LiHe₃⁸⁺ as a rhombus: a lower bound from the local energy, built term by term

An electron moves around these fixed nuclei, with positions (x, y, z) in bohr:
  1: charge 3 at (0.55, 0, 0)
  2: charge 2 at (−1.19, 0, 0)
  3: charge 2 at (−0.32, 0.5, 0)
  4: charge 2 at (−0.32, −0.5, 0)
E is the ground-state energy. In atomic units, without the constant repulsion between the nuclei, H = −∇²/2 + V, where V is the sum over the nuclei of −(charge)/(distance from the nucleus). Write Δ for ∇².
A variational calculation with many Gaussians gives E ≈ −10.39 (computed). The task is to prove a lower bound without a basis set.

Terms that are alike share a coefficient, and are written as sums:
  Σ is over all the nuclei
  Σ_A is over nucleus 1
  Σ_B is over nucleus 2
  Σ_C is over nuclei 3 and 4
  Σ_K is over the pairs (1, 3) and (1, 4), 1.0 apart
  Σ_L is over the pairs (2, 3) and (2, 4), 1.0 apart
  Σ_M is over the pair (3, 4), 1.0 apart
  Σ_T is over the triple (1, 3, 4)
  Σ_U is over the triple (2, 3, 4)
Inside a sum, a, b and d are the electron's distances from the first, second and third nucleus. So |∇a| = 1 and Δa = 2/a, and c = ∇a·∇b is the cosine of the angle between the directions to the two nuclei. Also r² = x² + y² + z².

The local energy of φ = exp(−S) is
  W = Hφ/φ = V + ΔS/2 − |∇S|²/2.
For any state ψ, integration by parts gives ⟨ψ|H − W|ψ⟩ = ∫|∇ψ − ψ∇φ/φ|²/2 ≥ 0, so E ≥ inf W (Barta's inequality). Here S must be finite inside the region. It may have cusps, but no kink across a surface, which would add a delta function to W. W is concave in the coefficients of S, so optimizing them is a convex problem with one constraint for each configuration, and only a few constraints are active. Adding a multiple of f to S changes W at the rate Δf/2 − ∇S·∇f. It can raise the best bound by at most its coefficient times the sum of these rates, weighted by the active constraints' Lagrange multipliers. Limits are for ε → 0⁺. Where W diverges, the constraint is that its leading coefficient is not negative, and the rates are those of that coefficient. The rates use the printed coefficients. Multipliers and optimized values are only computed. The multipliers add up to 1, apart from those where W diverges, and negligible ones are left out. “Proved” means that W ≥ the bound was verified for all configurations by interval arithmetic on boxes, with 1/r as a coordinate far away, and with each pole bounded through its coefficient. Proved bounds are rounded down, and the gaps and their percentages come from the bounds and E as printed.

Start with S = α Σ_A(a) + β Σ_B(a) + γ Σ_C(a), a product of orbitals on all the nuclei. W's poles at the nuclei must not be negative, so α ≥ 3, β ≥ 2 and γ ≥ 2. But far away all the ∇a are parallel, so |∇S|² tends to at least 81, and the best bound is only −81/2. S needs each cusp only near its own nucleus.

Each new term comes from a scan of simple ones, with additive constants sized from the variational calculation. Every candidate in turn is added, with all the coefficients roughly optimized, and one is picked by how close its bound comes to the computed E, with a penalty for a long formula. The other candidates shown are sampled afterwards, favouring those that gain, but leaving out any that beat it or nearly tie. Pairs of the candidates shown are tried too, though some may be skipped. A pair is kept only if it looks clearly better than those tried that include the term picked and have no tiny coefficient. The search also tries dropping a term that it added earlier, or changing any additive constant in it. These tries are reported only when they are adopted.

Round 1. About 300 candidates are tried for a term δf, including these:
  f = Σ_L(ab/(a + b)), Δf = Σ_L(2a/(b(a + b)) + 2b/(a(a + b)) + 2c/(a + b) − 2a(2 + c)/(a + b)² − 2b(2 + c)/(a + b)² + 4ab(1 + c)/(a + b)³).
  f = Σ_K(a/(a + b)), Δf = Σ_K(2/(a(a + b)) − 2(2 + c)/(a + b)² − 2a/(b(a + b)²) + 4a(1 + c)/(a + b)³).
  f = Σ_M((a − b)⁴), Δf = Σ_M(8(a − b)³/a − 8(a − b)³/b + 24(1 − c)(a − b)²).
  f = Σ_L(ln(1 + (a − b)²)), Δf = Σ_L(4(a − b)/(a(1 + (a − b)²)) − 4(a − b)/(b(1 + (a − b)²)) + 4(1 − c)/(1 + (a − b)²) + 8(a − b)²(c − 1)/(1 + (a − b)²)²).
  f = ln(2 Σ_A(exp(−1.5a)) + Σ_B(exp(−1.5a)) + Σ_C(exp(−1.5a))).
  f = Σ_L(a/(a + b)), Δf = Σ_L(2/(a(a + b)) − 2(2 + c)/(a + b)² − 2a/(b(a + b)²) + 4a(1 + c)/(a + b)³).
  f = x²/(0.1 + r²)², Δf = 2/(0.1 + r²)² − 28x²/(0.1 + r²)³ + 24r²x²/(0.1 + r²)⁴.
With all the coefficients optimized again:
  f | best δ | bound
  Σ_L(ab/(a + b)) | 4.8 | −15.87
  Σ_K(a/(a + b)) | no gain (meaning under about 1% of what is left to gain)
  Σ_M((a − b)⁴) | −0.71 | −18.08
  Σ_L(ln(1 + (a − b)²)) | −1.7 | −17.27
  ln(2 Σ_A(exp(−1.5a)) + Σ_B(exp(−1.5a)) + Σ_C(exp(−1.5a))) | −2.7 | −10.75
  Σ_L(a/(a + b)) | no gain
  x²/(0.1 + r²)² | no gain
Keep ln(2 Σ_A(exp(−1.5a)) + Σ_B(exp(−1.5a)) + Σ_C(exp(−1.5a))), so that S = α Σ_A(a) + β Σ_B(a) + γ Σ_C(a) + δ ln(2 Σ_A(exp(−1.5a)) + Σ_B(exp(−1.5a)) + Σ_C(exp(−1.5a))).
With δ = −2.7, γ = 0.008, β = −0.1 and α = −0.15, E ≥ −10.77 is proved, which leaves a gap of 0.38 to the computed E.
At the optimum, the active constraints are:
  (1) (−0.24, 0, 0.35), 0.62 from nuclei 3 and 4: multiplier 0.47
  (2) (0.57, 0, 0.22), 0.22 from nucleus 1: multiplier 0.28
  (3) (−0.35, 0.68, 0.16), 0.24 from nucleus 3: multiplier 0.25

Round 2. About 290 candidates are tried for a term ηf, including these:
  f = ln(Σ(1/(1 + a))), for which, with m for the sum, ∇m = Σ((−1/(1 + a)²)∇a), Δm = Σ(2/(1 + a)³ − 2/(a(1 + a)²)) and Δf = Δm/m − |∇m|²/m².
  f = √(1 + r²), Δf = 3/√(1 + r²) − r²/((1 + r²)√(1 + r²)).
  f = Σ_C(√(1 + a²)), Δf = Σ_C(3/√(1 + a²) − a²/((1 + a²)√(1 + a²))).
  f = ln(Σ(1/(0.3 + a))), for which, with m for the sum, ∇m = Σ((−1/(0.3 + a)²)∇a), Δm = Σ(2/(0.3 + a)³ − 2/(a(0.3 + a)²)) and Δf = Δm/m − |∇m|²/m².
  f = Σ_U(abd/(a + b + d)³).
With all the coefficients optimized again:
  f | rates at (1), (2), (3) | weighted sum | best η | bound
  ln(Σ(1/(1 + a))) | −0.0032, 0.035, 0.38 | 0.10 | 1.1 | −10.70
  √(1 + r²) | 0.61, 0.070, −0.82 | 0.10 | 0.88 | −10.69
  Σ_C(√(1 + a²)) | 1.3, −0.53, −0.81 | 0.26 | 0.61 | −10.65
  ln(Σ(1/(0.3 + a))) | 0.34, 0.38, 0.91 | 0.49 | 0.055 | −10.73
  Σ_U(abd/(a + b + d)³) | −0.065, −0.011, −0.014 | −0.037 | −1.9 | −10.72
Keep Σ_C(√(1 + a²)), so that S = α Σ_A(a) + β Σ_B(a) + γ Σ_C(a) + δ ln(2 Σ_A(exp(−1.5a)) + Σ_B(exp(−1.5a)) + Σ_C(exp(−1.5a))) + η Σ_C(√(1 + a²)).
With η = 0.6, δ = −2.9, γ = −0.23, β = −0.47 and α = −0.4, E ≥ −10.65 is proved, which leaves a gap of 0.26.
At the optimum, the active constraints are:
  (1) (0.68, 0, 0.26), 0.29 from nucleus 1: multiplier 0.5
  (2) (−0.38, 0, 0.13), 0.52 from nuclei 3 and 4: multiplier 0.48
  (3) (−0.47, 0.52, 0.09), 0.18 from nucleus 3: multiplier 0.02

Round 3. About 280 candidates are tried for a term ζf, including these:
  f = ln(0.2 Σ_A(exp(−1.5a)) + Σ_B(exp(−1.5a)) + Σ_C(exp(−1.5a))).
  f = Σ_L((a − b)²/(a + b)²), Δf = Σ_L(4(a − b)/(a(a + b)²) − 4(a − b)/(b(a + b)²) + 4(1 − c)/(a + b)² − 4(a − b)²/(a(a + b)³) − 4(a − b)²/(b(a + b)³) + 12(1 + c)(a − b)²/(a + b)⁴).
  f = Σ_K((a − b)²/(a + b)²), Δf = Σ_K(4(a − b)/(a(a + b)²) − 4(a − b)/(b(a + b)²) + 4(1 − c)/(a + b)² − 4(a − b)²/(a(a + b)³) − 4(a − b)²/(b(a + b)³) + 12(1 + c)(a − b)²/(a + b)⁴).
  f = Σ_L(1/(a² + b²)), Δf = Σ_L(−12/(a² + b²)² + 8a²/(a² + b²)³ + 8b²/(a² + b²)³ + 16abc/(a² + b²)³).
With all the coefficients optimized again:
  f | rates at (1), (2), (3) | weighted sum | best ζ | bound
  ln(0.2 Σ_A(exp(−1.5a)) + Σ_B(exp(−1.5a)) + Σ_C(exp(−1.5a))) | 2.2, −1.4, −2.5 | 0.38 | 0.54 | −10.492
  Σ_L((a − b)²/(a + b)²) | 0.37, 2.4, −2.0 | 1.3 | 0.028 | −10.615
  Σ_K((a − b)²/(a + b)²) | 3.1, 0.54, −2.8 | 1.8 | 0.0098 | −10.631
  Σ_L(1/(a² + b²)) | 1.4, −7.1, −4.3 | −2.8 | −0.026 | −10.605
Keep ln(0.2 Σ_A(exp(−1.5a)) + Σ_B(exp(−1.5a)) + Σ_C(exp(−1.5a))), so that S = α Σ_A(a) + β Σ_B(a) + γ Σ_C(a) + δ ln(2 Σ_A(exp(−1.5a)) + Σ_B(exp(−1.5a)) + Σ_C(exp(−1.5a))) + η Σ_C(√(1 + a²)) + ζ ln(0.2 Σ_A(exp(−1.5a)) + Σ_B(exp(−1.5a)) + Σ_C(exp(−1.5a))).
With ζ = 0.55, η = 0.84, δ = −3.4, γ = −0.11, β = −0.624 and α = −0.82, E ≥ −10.496 is proved, which leaves a gap of 0.11.
At the optimum, the active constraints are:
  (1) (0, 0, 0), 0.55 from nucleus 1: multiplier 0.3
  (2) (−0.2, 0, 0.99), 1.1 from nuclei 3 and 4: multiplier 0.27
  (3) (−0.28, 0, 0.53), 0.73 from nuclei 3 and 4: multiplier 0.21
  (4) (−0.32, 0.59, 0.17), 0.19 from nucleus 3: multiplier 0.2
  (5) (0.59, 0, 0), 0.040 from nucleus 1: multiplier 0.02

Round 4. About 270 candidates are tried for a term κf, including these:
  f = ln(Σ_A(exp(−1.5a)) + Σ_B(exp(−1.5a)) + 0.03 Σ_C(exp(−1.5a))).
  f = Σ_T(abd/(a + b + d)³).
  f = z²/(1 + r²), Δf = 2/(1 + r²) − 14z²/(1 + r²)² + 8r²z²/(1 + r²)³.
  f = Σ_M(1/(0.1 + ab)), Δf = Σ_M(−2a/(b(0.1 + ab)²) − 2b/(a(0.1 + ab)²) − 2c/(0.1 + ab)² + 2a²/(0.1 + ab)³ + 2b²/(0.1 + ab)³ + 4abc/(0.1 + ab)³).
One more from the sample is left out, because its weighted sum of rates is unreliable.
With all the coefficients optimized again:
  f | rates at (1), (2), (3), (4), (5) | weighted sum | best κ | bound
  ln(Σ_A(exp(−1.5a)) + Σ_B(exp(−1.5a)) + 0.03 Σ_C(exp(−1.5a))) | −1.0, 3.1, 1.3, 1.4, −29 | 0.51 | 0.13 | −10.471
  Σ_T(abd/(a + b + d)³) | −0.17, −0.011, −0.042, 0.074, 2.1 | −0.0060 | no gain
  z²/(1 + r²) | 1, −2.3, −1.6, 0.19, 0.74 | −0.60 | −0.0061 | −10.489
  Σ_M(1/(0.1 + ab)) | −5.1, 3.8, 5.7, 19, 5.0 | 4.6 | 0.00037 | −10.491
Keep ln(Σ_A(exp(−1.5a)) + Σ_B(exp(−1.5a)) + 0.03 Σ_C(exp(−1.5a))), so that S = α Σ_A(a) + β Σ_B(a) + γ Σ_C(a) + δ ln(2 Σ_A(exp(−1.5a)) + Σ_B(exp(−1.5a)) + Σ_C(exp(−1.5a))) + η Σ_C(√(1 + a²)) + ζ ln(0.2 Σ_A(exp(−1.5a)) + Σ_B(exp(−1.5a)) + Σ_C(exp(−1.5a))) + κ ln(Σ_A(exp(−1.5a)) + Σ_B(exp(−1.5a)) + 0.03 Σ_C(exp(−1.5a))).
With κ = 0.13, ζ = 0.6, η = 0.81, δ = −3.505, γ = −0.132, β = −0.507 and α = −0.72, E ≥ −10.474 is proved, which leaves a gap of 0.084.
At the optimum, the active constraints are:
  (1) (0.495, 0, 0.327), 0.33 from nucleus 1: multiplier 0.64
  (2) (0.032, 0, 0), 0.52 from nucleus 1: multiplier 0.19
  (3) (−0.17, 0, 1.19), 1.3 from nuclei 3 and 4: multiplier 0.09
  (4) (−0.24, 0.6, 0), 0.13 from nucleus 3: multiplier 0.08
  (5) (ε − 1.19, 0, 0), on nucleus 2: εW → β − 0.943δ − 1.03ζ − 1.38κ − 2 (to three digits), multiplier 0.24

Round 5. About 250 candidates are tried for a term νf, including these:
  f = Σ_A(√(0.2 + a²)), Δf = Σ_A(3/√(0.2 + a²) − a²/((0.2 + a²)√(0.2 + a²))).
  f = z²/(1 + r²)², Δf = 2/(1 + r²)² − 28z²/(1 + r²)³ + 24r²z²/(1 + r²)⁴.
  f = Σ_T(abd/(a + b + d)³).
  f = √(1 + r²).
  f = Σ_A(ln(0.5 + a)), Δf = Σ_A(2/(a(0.5 + a)) − 1/(0.5 + a)²).
With all the coefficients optimized again:
  f | rates at (1), (2), (3), (4), (5) | weighted sum | best ν | bound
  Σ_A(√(0.2 + a²)) | 0.64, 1.3, −2.3, 0.0023, 0 | 0.45 | 0.070 | −10.455
  z²/(1 + r²)² | −0.80, 1.0, −0.26, 0.50, 0 | −0.31 | −0.011 | −10.469
  Σ_T(abd/(a + b + d)³) | −0.063, −0.17, −0.0062, 0.30, 0 | −0.049 | −0.35 | −10.467
  √(1 + r²) | 0.13, 1.5, −2.0, −0.11, 0 | 0.18 | 0.23 | −10.458
  Σ_A(ln(0.5 + a)) | −0.60, 0.77, −1.4, −0.28, 0 | −0.39 | −0.081 | −10.453
Keep Σ_A(ln(0.5 + a)), so that S = α Σ_A(a) + β Σ_B(a) + γ Σ_C(a) + δ ln(2 Σ_A(exp(−1.5a)) + Σ_B(exp(−1.5a)) + Σ_C(exp(−1.5a))) + η Σ_C(√(1 + a²)) + ζ ln(0.2 Σ_A(exp(−1.5a)) + Σ_B(exp(−1.5a)) + Σ_C(exp(−1.5a))) + κ ln(Σ_A(exp(−1.5a)) + Σ_B(exp(−1.5a)) + 0.03 Σ_C(exp(−1.5a))) + ν Σ_A(ln(0.5 + a)).
With ν = −0.08, κ = 0.37, ζ = 0.66, η = 0.66, δ = −3.666, γ = −0.163, β = −0.225 and α = −0.421, E ≥ −10.456 is proved, which leaves a gap of 0.066.

In all, S = −0.421 Σ_A(a) − 0.225 Σ_B(a) − 0.163 Σ_C(a) − 3.666 ln(2 Σ_A(exp(−1.5a)) + Σ_B(exp(−1.5a)) + Σ_C(exp(−1.5a))) + 0.66 Σ_C(√(1 + a²)) + 0.66 ln(0.2 Σ_A(exp(−1.5a)) + Σ_B(exp(−1.5a)) + Σ_C(exp(−1.5a))) + 0.37 ln(Σ_A(exp(−1.5a)) + Σ_B(exp(−1.5a)) + 0.03 Σ_C(exp(−1.5a))) − 0.08 Σ_A(ln(0.5 + a))
gives E ≥ −10.456. The gap is 0.64% of the binding energy, −E.